A two-dimensional donor in a lens-shaped cavity and an electric field

Hard parabolas keep an electron to r + z < 2 and r − z < 8, with H = −½∇² − 1/r + 0.2z, in effective atomic units. Enclose E, the lowest level that is odd in y, in the continuum (y, z) plane.

Bounds are rounded outwards (lower ones down, upper ones up), as are the least and greatest ratios before they are added. Gaps come from the printed numbers.

The cavity runs from z = −4 to 1, so the free atom gives E ≥ −2/9 − 0.8.

With ξ = r + z, η = r − z and ψ = y f(ξ)g(η), r(H − ε)ψ/ψ = α(ξ) + β(η) − 1, where
  αf = −ξf″ − 1.5f′ + (0.05ξ² − ½εξ)f,
  βg = −ηg″ − 1.5g′ + (−0.05η² − ½εη)g.
For positive f and g that vanish at the wall, min α + min β ≥ 1 proves E ≥ ε, and max α + max β ≤ 1 proves E ≤ ε, since (H − ε)ψ/ψ then has one sign (Barta). Put ξ = 2t in f and η = 8t in g, with derivatives in t from now on. When a quotient's numerator and denominator are expanded in t^j(1 − t)^(n − j), it is a weighted mean of the ratios of their coefficients.

At ε = −0.05:
  αf = −½t f″ − 0.75f′ + (0.05t + 0.2t²)f, and a finite α needs f″(1) = −(3/2)f′(1),
  f = (1 − t)(25 − 18t + 6t² − t³) = 25 − 43t + 24t² − 7t³ + t⁴,
  α = (32.25 − 26.5t + 13.1t² − 3.3t³ + 1.15t⁴ − 0.2t⁵)/(25 − 18t + 6t² − t³),
  with ratios 32.25/25 ≈ 1.2900, 134.75/107 ≈ 1.2593, 229.6/184 ≈ 1.2478, 199.5/159 ≈ 1.2547, 89.1/69 ≈ 1.2913, 16.5/12 ≈ 1.3750.
  βg = −0.125t g″ − 0.1875g′ + (0.2t − 3.2t²)g, and a finite β needs g″(1) = −(3/2)g′(1),
  g = (1 − t)(5 + 9t + 13t² + t³ + 4t⁴ − 30t⁵ + 14t⁶) = 5 + 4t + 4t² − 12t³ + 3t⁴ − 34t⁵ + 44t⁶ − 14t⁷,
  β = (−0.75 − 2.25t − 1.7t² − 20.45t³ + 81.225t⁴ − 94.275t⁵ − 18.8t⁶ + 98.8t⁷ − 44.8t⁸)/(5 + 9t + 13t² + t³ + 4t⁴ − 30t⁵ + 14t⁶),
  with ratios −0.75/5 ≈ −0.1500, −8.25/49 ≈ −0.1684, −38.45/216 ≈ −0.1780, −119.9/548 ≈ −0.2188, −177.775/869 ≈ −0.2046, −128.625/851 ≈ −0.1511, −112.525/482 ≈ −0.2335, −30.925/140 ≈ −0.2209, −3/16 ≈ −0.1875.
Since 1.247 − 0.234 > 1, E ≥ −0.05.

At ε = 0.02:
  αf = −½t f″ − 0.75f′ − (0.02t − 0.2t²)f,
  f = (1 − t)(25 − 17t + 4t²) = 25 − 42t + 21t² − 4t³,
  α = (31.5 − 21.5t + 5.34t² − 3.48t³ + 0.8t⁴)/(25 − 17t + 4t²),
  with ratios 31.5/25 ≈ 1.26000, 104.5/83 ≈ 1.25904, 129.84/103 ≈ 1.26058, 68.7/57 ≈ 1.20526, 12.66/12 ≈ 1.05500.
  βg = −0.125t g″ − 0.1875g′ − (0.08t + 3.2t²)g,
  g = (1 − t)(6 + 18t + 24t² − t³ + 21t⁴ − 72t⁵ + 32t⁶) = 6 + 12t + 6t² − 25t³ + 22t⁴ − 93t⁵ + 104t⁶ − 32t⁷,
  β = (−2.25 − 6.48t + 6.1725t² − 82.2075t³ + 220.28t⁴ − 208.48t⁵ − 61.44t⁶ + 227.84t⁷ − 102.4t⁸)/(6 + 18t + 24t² − t³ + 21t⁴ − 72t⁵ + 32t⁶),
  with ratios −2.25/6 ≈ −0.37500, −24.48/66 ≈ −0.37091, −102.1875/318 ≈ −0.32134, −307.2525/857 ≈ −0.35852, −482.47/1426 ≈ −0.33834, −378.785/1448 ≈ −0.26159, −293.7675/838 ≈ −0.35056, −76.7225/245 ≈ −0.31315, −8.965/28 ≈ −0.32018.
Since 1.2606 − 0.2615 < 1, E ≤ 0.02.

Polynomials fitted to flatten α and β do better, and are checked exactly. Numerical solutions guide the fits and each ε. The ranges are taken at ε ≈ E, and gaps are relative to the free level's binding 2/9. Degree 2 gave no enclosure.
degree | range of α | range of β | lower | upper | relative gap | seconds
3 | 0.048 | 1.8 | −0.75 | 0.22 | 4.4 | 0.2
4 | 0.0052 | 0.21 | −0.07 | 0.07 | 0.63 | 0.2
6 | 3.5e-5 | 0.050 | −0.028 | −0.001 | 0.12 | 0.2
8 | 1.3e-7 | 0.0025 | −0.0153 | −0.0140 | 0.0059 | 0.1
11 | 8.9e-12 | 1.4e-5 | −0.0146177 | −0.0146110 | 3.0e-5 | 0.2
15 | 4.0e-16 | 4.1e-9 | −0.0146143452 | −0.0146143432 | 9.0e-9 | 0.2
α and β approach the separation constants 1.260 and −0.260 (uncertified).

Varying the coefficient of z:
coefficient of z | lower | upper
−0.2 | 0.61544 | 0.61545
0 | 0.33471 | 0.33472
0.2 | −0.01462 | −0.01461
0.4 | −0.42161 | −0.42160
E is concave in that coefficient, so at 0.2 the chords give −2.04 ≤ ⟨z⟩ ≤ −1.74.